A particle in a dodecomino

· · A B ·
· · C D ·
E F G H I
J K L · ·

A to L are unit squares. Bound the lowest eigenvalue λ of the continuum −∇² in the lettered region, with ψ = 0 on its walls. How much does λ rise when one square is removed?

Bounds, including those on each rise, are rounded outwards (lower ones down, upper ones up). Gaps and rises come from the printed bounds.

Enlarging the region lowers λ, so the enclosing 5×4 box gives λ ≥ π²(1/25 + 1/16) ≥ 1.011. Rounding it into a disc of the same area 12 also lowers it (Faber–Krahn), so λ ≥ 2.4048²π/12 ≥ 1.514. Along a wall-to-wall chord of length ℓ, the kinetic energy is at least π²/ℓ² per unit probability. Summed over the axis-parallel chords through a point, 1/ℓ² is 1/25 + 1/16 = 41/400 in G; 1/25 + 1/9 = 34/225 in H; 1/16 + 1/9 = 25/144 in L; 1/25 + 1/4 = 29/100 in E and F; 1/16 + 1/4 = 5/16 in A and C; 1/9 + 1/4 = 13/36 in B, D, J and K; and no less in I. So λ ≥ 41π²/400 ≥ 1.011.

The inscribed 2×3 rectangle ABCDGH gives λ ≤ 13π²/36 ≤ 3.565. A better trial state mixes the normalized ground states of four rectangles, each extended by zero: u₁ on ABCDGH (2×3, level 3.565), u₂ on EFGJKL (3×2, level 3.565), u₃ on EFGHI (5×1, level 10.27) and u₄ on ACGL (1×4, level 10.49). Where they overlap, (∫uᵢuⱼ, ∫∇uᵢ·∇uⱼ) is (0.0347, −0.242) for u₁u₂; (0.264, 0.394) for u₁u₃; (0.534, 1.65) for u₁u₄; (0.439, 1.26) for u₂u₃; (0.214, 0.369) for u₂u₄; (0.326, 0.331) for u₃u₄. These are rounded to the safe side, and ψ = 10u₁ + 10u₂ + u₃ + u₄ has ∫ψ² ≥ 238.612 and ∫|∇ψ|² ≤ 759.482, so λ ≤ 3.183.

Hersch's method gives each shared edge its own number p, and adds p∫ψ² over that edge to the energy on one side and −p∫ψ² on the other, which changes nothing in total. Each square then separates into intervals with these Robin coefficients at their ends (∞ at walls), and λ is at least the lowest square's level. The table gives each interval's two coefficients and its ground state, with rounded constants and coordinates measured within the square, and adds up the exact levels, each rounded down.

square | x ends: ground state | y ends: ground state | level ≥
A | (∞, −0.1): sin(1.50x) | (−0.9, ∞): sin(0.542(1−y)) | 2.263 + 0.294 = 2.557
B | (0.1, ∞): sin(1.63(1−x)) | (−1, ∞): (1−y) | 2.663
C | (∞, 0.2): sin(1.69x) | (−0.6, 0.9): sinh(0.467(1−y) + 0.58) | 2.851 − 0.219 = 2.632
D | (−0.2, ∞): sin(1.43(1−x)) | (−0.1, 1): cos(0.781y + 0.13) | 2.050 + 0.609 = 2.659
E | (∞, −0.9): sin(0.542x) | (−0.1, ∞): sin(1.50(1−y)) | 0.294 + 2.263 = 2.557
F | (0.9, −0.7): sinh(0.635x + 0.88) | (0.3, ∞): sin(1.74(1−y)) | −0.404 + 3.032 = 2.628
G | (0.7, 0.7): cos(1.12x − 0.56) | (0.9, 0.6): cos(1.15y − 0.67) | 1.250 + 1.315 = 2.565
H | (−0.7, 2.7): sin(0.257(1−x) + 0.095) | (∞, 0.1): sin(1.63y) | 0.065 + 2.663 = 2.728
I | (−2.7, ∞): sinh(2.67(1−x)) | (∞, ∞): sin(πy) | −7.153 + 9.869 = 2.716
J | (∞, −1): x | (∞, 0.1): sin(1.63y) | 2.663
K | (1, 0): cos(0.860(1−x)) | (∞, −0.3): sin(1.35y) | 0.740 + 1.829 = 2.569
L | (0, ∞): cos(πx/2) | (∞, −0.9): sin(0.542y) | 2.467 + 0.294 = 2.761

Hence λ ≥ 2.557, set by A and E. Subdividing tightens this. Each row below uses the optimal p on its grid for the lower bound, and Rayleigh–Ritz with piecewise biquadratic functions for the upper one. Graded parts grow as 1:3:5:… from both ends.

parts per side | numbers p | functions | lower | upper | gap/upper | time
1 | 15 | 31 | 2.628 | 2.996 | 12% | 5 ms
2 equal | 78 | 157 | 2.785 | 2.965 | 6.1% | 10 ms
4 equal | 348 | 697 | 2.872 | 2.953 | 2.7% | 30 ms
8 equal | 1464 | 2929 | 2.913 | 2.948 | 1.2% | 90 ms
8 graded | 1464 | 2929 | 2.924 | 2.945 | 0.71% | 90 ms
16 graded | 6000 | 12001 | 2.9386 | 2.9442 | 0.19% | 0.7 s

The certificate's 2.557 closes 73% of the gap between Faber–Krahn's 1.514 and the upper bound 2.9442.

Removing a square can only raise λ. The same method encloses the new level, here for seven of the squares, favouring the well-occupied ones, beside the (uncertified) probability that each held before. Rises are measured from [2.9386, 2.9442].

removed | probability | lower | upper | rise
A | 2.8% | 3.132 | 3.142 | 6.3% to 7.0%
C | 15% | 3.490 | 3.493 | 18% to 19%
D | 13% | 3.360 | 3.366 | 14% to 15%
E | 2.3% | 3.091 | 3.101 | 4.9% to 5.6%
F | 13% | 3.406 | 3.410 | 15% to 17%
G, which cuts off EFJKL | 24% | 4.674 | 4.680 | 58% to 60%
H, which cuts off I | 8.6% | 3.467 | 3.471 | 17% to 19%